Ground-state bootstrap of two coupled Kerr oscillators with two-photon driving

Bosonic modes a and b have, with no cut-off on the number of quanta,
  H = a†²a² + 0.5b†²b² − b†b − (b†² + b²) + 0.5(a†²b + b†a²).
Bound its lowest eigenvalue E₀ on both sides.

Bounds, including derived ones, are rounded outwards (lower ones down, upper ones up). Widths and growth factors come from the printed numbers, and keep two significant digits.

H conserves a†a + 2b†b modulo 4. Means are taken in a ground state, averaged over all phase rotations that fix H and complex conjugation, so they are real. The equations of motion are
  [a, H] = 2a†a² + a†b
  [b, H] = b†b² + 0.5a² − 2b† − b
Stationarity, ⟨[O, H]⟩ = 0, gives
  O = b²: 2⟨b†b³⟩ + ⟨a²b⟩ − ⟨b²⟩ − 4⟨b†b⟩ − 2 = 0
  O = b†a²: 4⟨a†b†a³⟩ − ⟨b†²a²b⟩ − 0.5⟨a†²a²⟩ + 2⟨a†b†ab⟩ + 2⟨a²b⟩ + 3⟨b†a²⟩ + ⟨b†b⟩ = 0
No operator lowers the ground energy, so ⟨O†[H, O]⟩ ≥ 0:
  O = a: −2⟨a†²a²⟩ − ⟨b†a²⟩ ≥ 0
  O = a†: 2⟨a†²a²⟩ + ⟨b†a²⟩ + 4⟨a†a⟩ ≥ 0
  O = b: −⟨b†²b²⟩ − 0.5⟨b†a²⟩ + 2⟨b²⟩ + ⟨b†b⟩ ≥ 0
  O = b†: ⟨b†²b²⟩ + 0.5⟨b†a²⟩ − 2⟨b²⟩ + ⟨b†b⟩ − 1 ≥ 0
  O = a†a: −2⟨b†a²⟩ ≥ 0
  O = a†b: 2⟨a†²b†a²b⟩ − ⟨a†b†²ab²⟩ − 0.5⟨a†b†a³⟩ + ⟨b†²a²b⟩ + 2⟨a†ab²⟩ + 5⟨a†b†ab⟩ − ⟨b†²b²⟩ − 0.5⟨b†a²⟩ + 2⟨b²⟩ + ⟨b†b⟩ ≥ 0

By themselves, squares O†O with O above degree 2 add nothing, since their leading terms can't cancel. They count in the rows that impose both ⟨O†O⟩ ≥ 0 and ⟨O†[H, O]⟩ ≥ 0. The table has the least and greatest ⟨H⟩ that the constraints allow, for all O up to a degree, from exactly checked semidefinite duals. The width between them is relative to 0.0892, the best upper bound's gain over the best coherent state, whose energy is about −5.2812.

constraints | free moments | lower | upper | width | seconds
squares only | 12 | −5.4735 | none | — | 0.03
both, degree 2 | 19 | −5.4735 | −1.9366 | 40 | 0.07
both, degree 3 | 41 | −5.4327 | −4.9716 | 5.2 | 0.2
both, degree 4 | 72 | −5.37056 | −5.3598 | 0.12 | 1
both, degree 5 | 117 | −5.370369409 | −5.3684 | 0.022 | 8
both, degree 6 | 175 | −5.3703693380 | −5.3686 | 0.020 | 49

A trial state with 30 oscillator states a mode gives E₀ ≤ −5.3703693379. With constraints left out at degree 5, each bound's distance from the opposite end of the best interval, [−5.3703693380, −5.3703693379], grows by the factor in brackets:

restriction | lower | upper
O above degree 2 only annihilates | −5.3869 (×2.3×10⁵) | −5.3189 (×26)
O above degree 2 has at most one creation operator | −5.37106 (×9700) | −5.3673 (×1.6)
no O above degree 2 mixes modes | −5.37136 (×14000) | −5.3572 (×6.7)
⟨O†[H, O]⟩ ≥ 0 only to degree 4, stationarity kept | −5.37037010 (×11) | −5.3683 (×1.1)
⟨O†O⟩ only to degree 4 | −5.3703726 (×46) | −5.3683 (×1.1)

With ⟨H⟩ at most the trial state's energy, the constraints bound other means, beside uncertified values.

mean of | certified at degree 5 | an optimum with squares only
a†a | [1.26551, 1.26562] | 1.40
b†b | [3.37097, 3.37098] | 3.42
a†²a² | [0.83856, 0.83857] | 0.85
a†b†ab | [4.22746, 4.22780] | 4.79

The best coherent state, rounded to a = 0.9i and b = 1.8, gives E₀ ≤ −5.2731. The ratio ⟨a†²a²⟩/⟨a†a⟩² is in [0.5235, 0.5237], so the number distribution is narrower than Poisson's. The covariance of a†a and b†b is negative, in [−0.03892, −0.03819].